Ground-state energy of a 1:2:1 mixture of point ions with Z = 1, 12 and 20 in 2 dimensions

Classical point ions of the species P, Q and R, with charges Z = 1, 12 and 20, fill a plane in the proportions 1:2:1. The pair energy is Z_i Z_j/r. A rigid background of charge density −1 neutralizes them, so a formula unit takes the area 45. Bound E₀, the infimum of the energy per formula unit PQ₂R over all periodic arrangements, with any cell.

Bounds are rounded outwards (lower ones down, upper ones up). Gaps and other differences come from the printed bounds.

Write 1/r = ∫ exp(−τr²) dτ/√(πτ). Each Gaussian is nonnegative and so is its transform, so it contributes at least the larger of 0 and ½[45π/τ − 689], from the mean density and ΣZ² = 689, before the background removes the first term. They cross at τ = (45/689)π. Integrating gives Onsager's smearing bound, E₀ ≥ −2 × 689 × √(45/689) ≥ −352.2.

Neutral crystals can coexist as thick slabs, and their energies add. The table gives Ewald energies per particle. It has the pure crystals and the best compounds tried (overall or for this composition), whose free parameters are tuned within a range.
formula | structure type | if unmixed | change | value, at most
P | triangular | – | – | −1.96051
Q | triangular | – | – | −81.49711
R | triangular | – | – | −175.35386
P₂Q | centred honeycomb | −28.47271 | −0.22 | −28.69630
P₂Q | double rows (b/a = 2) | −28.47271 | −0.22 | −28.69598
P₂R | centred honeycomb | −59.75829 | −0.43 | −60.19156
Q₂R | centred honeycomb | −112.78269 | −0.0025 | −112.78523
P₄Q | squares in squares | −17.86783 | −0.22 | −18.08589
P₄R | squares in squares | −36.63918 | −0.43 | −37.07096
P₆Q | triangles in triangles | −13.32288 | −0.23 | −13.54976
P₆R | triangles in triangles | −26.73099 | −0.44 | −27.16822
The lowest combination with the right composition is Q + (1/2) P₂R + (1/2) Q₂R, with E ≤ −340.962. Here P₂R is p6mm with a = 5.040, R at (0, 0), P at (1/3, 2/3). Here Q₂R is p6mm with a = 7.128, R at (0, 0), Q at (1/3, 2/3).

More generally, replace each pair energy by a smooth h_ij(r) that is no larger. If the matrix of Fourier transforms ĥ_ij(k) is positive semidefinite, the sum of h over all pairs and self-pairs is a sum of squares over k, so keeping k = 0 alone gives E₀ ≥ [Σ n_i n_j ∫(h_ij − v_ij)/45 − Σ n_i h_ii(0)]/2, where n = 1, 2, 1 and v_ij is the true pair energy. A semidefinite program takes h_ij as a Gaussian-smoothed pair energy plus a polynomial in r² times a Gaussian, and interval arithmetic verifies it. Its dual is the relaxed optimum, a set of neighbour shells (uncertified, and counted only above 0.02 neighbours) that no crystal need have. The table has the nearest shell of the pairs with R. Gaps are relative to the size of the upper bound.
method | R around P | R around Q | R around R | lower bound | gap | seconds (per Gaussian width)
Gaussians | – | – | – | −352.2 | 3.3% | –
degree 3 | 1.04 at 3.19 | 3.58 at 4.35 | – | −342.03 | 0.31% | 1.8
degree 7 | 1.86 at 3.00 | 3.06 at 4.29 | 0.54 at 4.92 | −341.327 | 0.11% | 2.4
degree 15 | 1.96 at 2.98 | 3.01 at 4.28 | 0.44 at 4.86 | −341.303 | 0.10% | 4.5
degree 25 | 1.96 at 2.97 | 3 at 4.28 | 0.45 at 4.85 | −341.302 | 0.10% | 10
So −341.302 ≤ E₀ ≤ −340.962. For comparison, Q has 6 Q around Q at 3.72; P₂R has 3 P around P at 2.91, 3 R around P at 2.91 and 6 R around R at 5.04; Q₂R has 3 Q around Q at 4.12, 3 R around Q at 4.12 and 6 R around R at 7.13.

Do the species mix? For one species with Z = 1 at density 1, the same method proves an energy ε of at least −1.9605158 per particle. By scaling, a fully separated state, whatever its crystals, has E ≥ Σ n Z^(3/2) ε ≥ −340.309, and the pure crystals above give E ≤ −340.308. The combination above is lower, so mixing saves between 0.653 and 0.994 per formula unit.